A particle in a convex octagon

The vertices are A(0, 0), B(5, 0), C(6, 3), D(6, 4), E(4, 5), F(3, 5), G(1, 3) and H(0, 1). Bound the lowest eigenvalue λ of the continuum −∇² with hard walls.

Bounds are rounded outwards (lower ones down, upper ones up), and mean energies are rounded up. Gaps and errors come from the printed bounds.

Each side has a linear function d that vanishes on it, and a point's distance from it is d/|∇d|.

side | function | length | value at (3, 2) | length/distance
AB | d₁ = y | 5 | 2 | 5/2
BC | d₂ = y + 15 − 3x | √10 | 8 | 5/4
CD | d₃ = 6 − x | 1 | 3 | 1/3
DE | d₄ = 14 − x − 2y | √5 | 7 | 5/7
EF | d₅ = 5 − y | 1 | 3 | 1/3
FG | d₆ = x + 2 − y | 2√2 | 3 | 4/3
GH | d₇ = 2x + 1 − y | √5 | 5 | 1
HA | d₈ = x | 1 | 3 | 1/3

The area is S = 22.5, the perimeter P = 18.463, and the last column adds up to Q = 7.7976. As 2d₁ + d₂ + 3d₆ = 21, the inradius is R ≤ 21/(2 + √10 + 3√2) ≤ 2.233. With j = 2.4048255… the first zero of J₀, the classical inequalities for convex regions give:

name | inequality | bound
Hersch | λ ≥ (π/2R)² | 0.4948
Makai | λ ≥ (πP/4S)² | 0.4153
Faber–Krahn | λ ≥ πj²/S | 0.8074
Pólya–Szegő | λ ≤ j²Q/2S | 1.003
Pólya | λ ≤ (πP/2S)² | 1.662

Next, |∇ψ|² = (1/10)(∂xψ + 3∂yψ)² + (1/10)(3∂xψ − ∂yψ)². The longest chords in these directions are (5/3)×(1, 3) (between F and (4/3, 0)) and (11/7)×(3, −1) (between B and (2/7, 11/7)). On a chord t×v, the squared derivative along v costs at least π²/t², so λ ≥ π²(9/250 + 49/1210) ≥ 0.7549.

Barta's bound is the infimum of −∇²φ/φ for a positive φ. With φ = d₁^0.9 d₂^0.5 d₃^0.5 d₄^0.7 d₆^0.8 d₇^0.1 d₈^0.7 that ratio is

0.09/d₁² + 2.5/d₂² + 0.25/d₃² + 1.05/d₄² + 0.32/d₆² + 0.45/d₇² + 0.21/d₈² − 0.9/(d₁d₂) + 2.52/(d₁d₄) + 1.44/(d₁d₆) + 0.18/(d₁d₇) − 1.5/(d₂d₃) − 0.7/(d₂d₄) + 3.2/(d₂d₆) + 0.7/(d₂d₇) + 2.1/(d₂d₈) − 0.7/(d₃d₄) + 0.8/(d₃d₆) + 0.2/(d₃d₇) + 0.7/(d₃d₈) − 1.12/(d₄d₆) + 0.98/(d₄d₈) − 0.48/(d₆d₇) − 1.12/(d₆d₈) − 0.28/(d₇d₈).

Exact Bernstein coefficients on 13 triangles show it to be at least 0.676. At (3.3, 2.5), where d = (2.5, 7.6, 2.7, 5.7, 2.5, 2.8, 5.1, 3.3), it is 0.6778. This bound is below Faber–Krahn's.

Crouzeix–Raviart elements prove λ₂ ≥ 1.91, so Temple's bound is mean − variance/(1.91 − mean). The trial states are d₁d₂d₃d₄d₅d₆d₇d₈ times a polynomial. The mean energy and variance below belong to the polynomial that is best for Temple, and Rayleigh's upper bound has its own.

degree | terms | mean | variance | Temple | Rayleigh | gap/Rayleigh | time
0 | 1 | 1.340 | 1.53 | no bound | 1.340 | – | 10 ms
1 | 3 | 1.098 | 0.581 | 0.382 | 1.061 | 64% | 20 ms
2 | 6 | 1.04971 | 0.5205 | 0.4446 | 0.9746 | 54% | 20 ms
4 | 15 | 1.0512 | 0.438 | 0.5411 | 0.9195 | 41% | 30 ms
6 | 28 | 1.0314 | 0.3786 | 0.6004 | 0.9032 | 34% | 50 ms
8 | 45 | 1.0058 | 0.3234 | 0.6481 | 0.8979 | 28% | 80 ms

Lehmann–Goerisch with 1056 quintic finite-element functions gives 0.8941596 ≤ λ ≤ 0.8941606. Measured from the latter, Temple's error at degree 8 is about 66 times Rayleigh's. At G, with 161.6°, ψ grows as r^1.11, but these polynomials as r².